Smearing bounds for a quantum plasma of three species

Point charges Z fill space on a rigid background of charge density −3/(4πr_s³), with Coulomb forces, in Hartree units. We bound the ground-state energy per particle, ε, at r_s = 0.04, 0.3, 3 and 15.

Species | Fixed share | Z | Mass | Statistics
A | 0.5 | 2 | 1 | Fermi, one flavour
B | 0.1 | 3 | 3 | Fermi, one flavour
C | 0.4 | 4 | 4 | Fermi, one flavour

Bounds are rounded outwards (lower ones down, upper ones up) unless marked ≈ or "about", and each species' trial energy is rounded up. Gaps come from the printed numbers.

Following Lieb and Narnhofer, smear each charge over a radius R, with a share Q(y) of it within yR. By Newton's theorem that lowers the repulsion, and with the self-energies Z²α/R added the electrostatic energy is positive. Here α = (1 + ∫₀¹Q²/y² dy)/2. The background costs ZβR²/(2r_s³) more, with β = ∫₀¹y² dQ. The best R = r_s∛(Zα/β) bounds the potential energy by −cZ^(5/3)/r_s, where c = (3/2)∛(α²β).

(a) The density ∝ (1 + 3y²)/y has Q = (2/5)y² + (3/5)y⁴, so Q²/y² = (4/25)y² + (12/25)y⁴ + (9/25)y⁶. Then 2α = 1 + 4/75 + 12/125 + 9/175 = 3152/2625, and β = 1/5 + 2/5 = 3/5. So ∛(α/β) = 1.000 and c ≤ 0.9004.

(b) The density ∝ (1 + 2y²)/y² has Q = (3/5)y + (2/5)y³, so Q²/y² = 9/25 + (12/25)y² + (4/25)y⁴. Then 2α = 1 + 9/25 + 4/25 + 4/125 = 194/125, and β = 1/5 + 6/25 = 11/25. So ∛(α/β) = 1.208 and c ≤ 0.9635.

(c) The density ∝ y²(1 + 3y)(1 − y²) has Q = (56/51)y⁵ + (140/51)y⁶ − (40/51)y⁷ − (35/17)y⁸, so Q²/y² = (3136/2601)y⁸ + (15680/2601)y⁹ + (1680/289)y¹⁰ − (22960/2601)y¹¹ − (27800/2601)y¹² + (2800/867)y¹³ + (1225/289)y¹⁴. Then 2α = 1 + 3136/23409 + 1568/2601 + 1680/3179 − 5740/7803 − 27800/33813 + 200/867 + 245/867 = 4086476/3347487, and β = 40/51 + 35/17 − 280/459 − 28/17 = 269/459. So ∛(α/β) = 1.014 and c ≤ 0.9033.

The uniform ball has α = β = 3/5 and c = 9/10, the best of these. Here ⟨Z^(5/3)⟩ = 0.5 × 3.17480 + 0.1 × 6.24025 + 0.4 × 10.0794 = 6.24319, which one radius for all would raise to ∛(⟨Z²⟩²⟨Z⟩) = ∛(9.3² × 2.9) = 6.30649. Ideal Fermi seas bound the kinetic energy by (0.5 × 0.543347 + 0.1 × 0.0619407 + 0.4 × 0.117061)/r_s² ≈ 0.324692/r_s². From above, fermions take the best of a Fermi sea and a polarized determinant of Gaussians on a bcc lattice. The species are either mixed but independent, or apart in neutral domains, and the table has each one's energy per particle.

r_s | 0.04 | 0.3 | 3 | 15
ε ≥, uniform balls of one radius | 61.0 | −15.32 | −1.856 | −0.3770
ε ≥, (a) | 62.3 | −15.14 | −1.838 | −0.3734
ε ≥, (b) | 52.5 | −16.45 | −1.970 | −0.3996
ε ≥, (c) | 61.9 | −15.20 | −1.844 | −0.3746
ε ≥, uniform balls with R ∝ ∛Z | 62.4 | −15.13 | −1.837 | −0.3732
A mixed | 307.5 (sea) | 1.76 (sea) | −0.425 (crystal) | −0.1114 (crystal)
B mixed | −3.5 (sea) | −5.81 (crystal) | −0.781 (crystal) | −0.1666 (crystal)
C mixed | −46.1 (sea) | −17.89 (crystal) | −2.254 (crystal) | −0.4745 (crystal)
ε ≤, mixed | 135.0 | −6.85 | −1.192 | −0.2621
A apart | 644.8 (sea) | 6.17 (sea) | −0.542 (crystal) | −0.1529 (crystal)
B apart | 85.7 (sea) | −9.57 (crystal) | −1.574 (crystal) | −0.3468 (crystal)
C apart | −36.6 (sea) | −20.98 (crystal) | −2.720 (crystal) | −0.5762 (crystal)
ε ≤, apart | 316.4 | −6.26 | −1.516 | −0.3416
best gap/(0.9⟨Z^(5/3)⟩/r_s) | 52% | 44% | 17% | 8.4%

With each species in its own neutral domain, the kinetic bound becomes about 0.650191/r_s², so ε ≥ 265.8 at r_s = 0.04. That exceeds the upper bound, so there they don't separate in that way.